Onsager's lower bound for At⁴⁰⁺

At⁴⁰⁺ (rhodium-like astatine) has 45 electrons and a fixed nucleus, with H = Σᵢ(−½∇ᵢ² − 85/rᵢ) + W (continuum, nonrelativistic, atomic units), where W sums 1/rᵢⱼ over 990 pairs. Bound its lowest energy E by replacing W with a one-electron potential.

Bounds are rounded outwards (lower ones down, upper ones up). Gaps and percentages come from the printed numbers.

The Hartree–Fock determinant [Kr] 4d⁹ ²D gives E ≤ −20305. Its repulsion, 4614, is a spherical Hartree energy of 4926 less X = 312 for exchange and self-interaction. Dropping W leaves hydrogenic shells with 2, 8, 18 and 17 electrons, so E ≥ −85²(2/2 + 8/8 + 18/18 + 17/32) ≥ −25514.

Smear each electron into a unit cloud ∝ exp(−|x − xᵢ|²/s²). By Newton's theorem two clouds repel by at most 1/rᵢⱼ, and the 45 clouds minus any screening charge σ have positive Coulomb energy, a square that we drop. If σ is a sum of Gaussians with charges q and radii a,

W ≥ Σᵢu(rᵢ) − D,  u(r) = Σq erf(r/√(a² + s²))/r − 1/(√(2π)s),  D = ΣΣqq′/√(π(a² + a′²)).

The electrons are now independent, so E is at least the sum of the 45 lowest levels of −½∇² − 85/r + u, less D. One Gaussian, with q = 39.2, a = 0.14 and s = 0.042, makes u = 39.2 erf(r/√0.021364)/r − 1/(0.042√(2π)) and D = 39.2²/(0.14√(2π)) ≤ 4378.80. Sturm counts bound the levels from below, per electron: 1s² −3321.32, 2s² −634.81, 2p⁶ −628.15, 3s² −201.99, 3p⁶ −194.01, 3d¹⁰ −175.69, 4s² −101.37, 4p⁶ −97.62, 4d⁹ −89.73, so E ≥ −16602.13 − 4378.80 ≥ −20981.

Mean radii run from 0.018 to 0.37, so let each electron take, at each r, the allowed s that makes u largest. Each row refits the parameters (the first four rows start from the later ones), and its gap is measured from −20305.

Gaussians in σ | total charge | allowed widths | E ≥ | gap | gap/X | seconds
1 | 39.2 | 0.042 | −20981 | 676 | 2.17 | 0.4
3 | 44.9 | 0.037 | −20823 | 518 | 1.66 | 0.6
4 | 44.8 | 0.024, 0.067 | −20678 | 373 | 1.20 | 0.8
4 | 45.23 | 0.02, 0.043, 0.1 | −20638 | 333 | 1.07 | 0.7
1 | 38.2 | all | −20844 | 539 | 1.73 | 0.4
2 | 43.3 | all | −20625 | 320 | 1.03 | 0.5
3 | 44.8 | all | −20602 | 297 | 0.952 | 1
4 | 44.9 | all | −20600 | 295 | 0.946 | 2

Of the first row's gap, more Gaussians alone remove 23%, free widths alone 20%, and both 56%.

With the single width 0.037, (q, a) = (5.4, 0.047), (16.1, 0.11), (23.4, 0.29) gives D ≤ 4616.90 and, per electron, the lower bounds 1s² −3279.94, 2s² −618.98, 2p⁶ −606.56, 3s² −200.99, 3p⁶ −192.86, 3d¹⁰ −174.84, 4s² −93.41, 4p⁶ −89.59, 4d⁹ −81.86, so E ≥ −16205.84 − 4616.90 ≥ −20823.

The last row's (q, a) = (1.6, 0.017), (5.6, 0.047), (16.2, 0.12), (21.5, 0.31) gives D ≤ 4772.16 (the unrounded sum of self-energies near 60.1, 266, 872, 595 and cross terms near 202, 241, 125, 794, 433, 1182). At a few radii, with one term for each Gaussian and the smeared electron's self-energy last, adding the terms as rounded:

r | best s | u(r) | screened charge 85 − ru
0.01 | 0.012 | 81 + 128 + 151 + 78 − 33 = 405 | 81.0
0.02 | 0.015 | 63 + 121 + 150 + 78 − 27 = 385 | 77.3
0.05 | 0.024 | 31.5 + 91.8 + 141.5 + 77.4 − 16.6 = 325.6 | 68.7
0.1 | 0.038 | 16.0 + 54.9 + 119.7 + 75.1 − 10.5 = 255.2 | 59.5
0.2 | 0.066 | 8.0 + 28.0 + 77.8 + 67.5 − 6.0 = 175.3 | 49.9
0.5 | 0.17 | 3.20 + 11.20 + 32.38 + 41.04 − 2.35 = 85.47 | 42.3
1 | 0.41 | 1.60 + 5.60 + 16.18 + 21.37 − 0.97 = 43.78 | 41.2

Its lowest levels, beside those of the bare nucleus:

subshell | electrons | −85²/2n² | level ≥ | running sum
1s | 2 | −3613 | −3223.15 | −6446.30
2s | 2 | −903 | −607.85 | −7662.00
2p | 6 | −903 | −590.31 | −11203.86
3s | 2 | −401 | −197.42 | −11598.70
3p | 6 | −401 | −188.91 | −12732.16
3d | 10 | −401 | −172.75 | −14459.66
4s | 2 | −226 | −87.73 | −14635.12
4p | 6 | −226 | −83.82 | −15138.04
4d | 9 | −226 | −76.64 | −15827.80

So E ≥ −15827.80 − 4772.16 ≥ −20600, and the gap of 295 is 1.5% of the upper bound's size and 6.4% of the repulsion. Deleting each Gaussian in turn, without refitting, costs 58, 307, 996 and 622.

Evaluating each step in the determinant splits the gap (uncertified):

source | first row | last row
smearing | 294.0 | 130.1
square: clouds about their spherical mean | 223.6 | 162.0
square: that mean minus σ | 142.7 | 0.3
the rest: orbital relaxation, mesh and rounding | 15.7 | 2.6

The hole energy, u minus the potential of σ, stands in for exchange. Per electron:

orbital | ⟨r⟩ | s there | exchange | hole energy | ratio
1s | 0.018 | 0.014 | −29.9 | −45.3 | 1.5
2s | 0.075 | 0.031 | −12.4 | −21.5 | 1.7
2p | 0.063 | 0.027 | −12.4 | −23.9 | 1.9
3s | 0.19 | 0.063 | −6.08 | −11.1 | 1.8
3p | 0.18 | 0.060 | −5.94 | −11.7 | 2.0
3d | 0.15 | 0.051 | −5.78 | −12.5 | 2.2
4s | 0.37 | 0.12 | −3.13 | −5.84 | 1.9
4p | 0.37 | 0.12 | −2.94 | −5.97 | 2.0
4d | 0.36 | 0.12 | −2.61 | −6.05 | 2.3

Summed over the determinant's electrons, hole energies overshoot exchange by 31, 87, 112 and 55 in shells n = 1, 2, 3 and 4. The gap is 4.0 times the 4d orbital's binding energy, 74.4, far too coarse for ionization energies.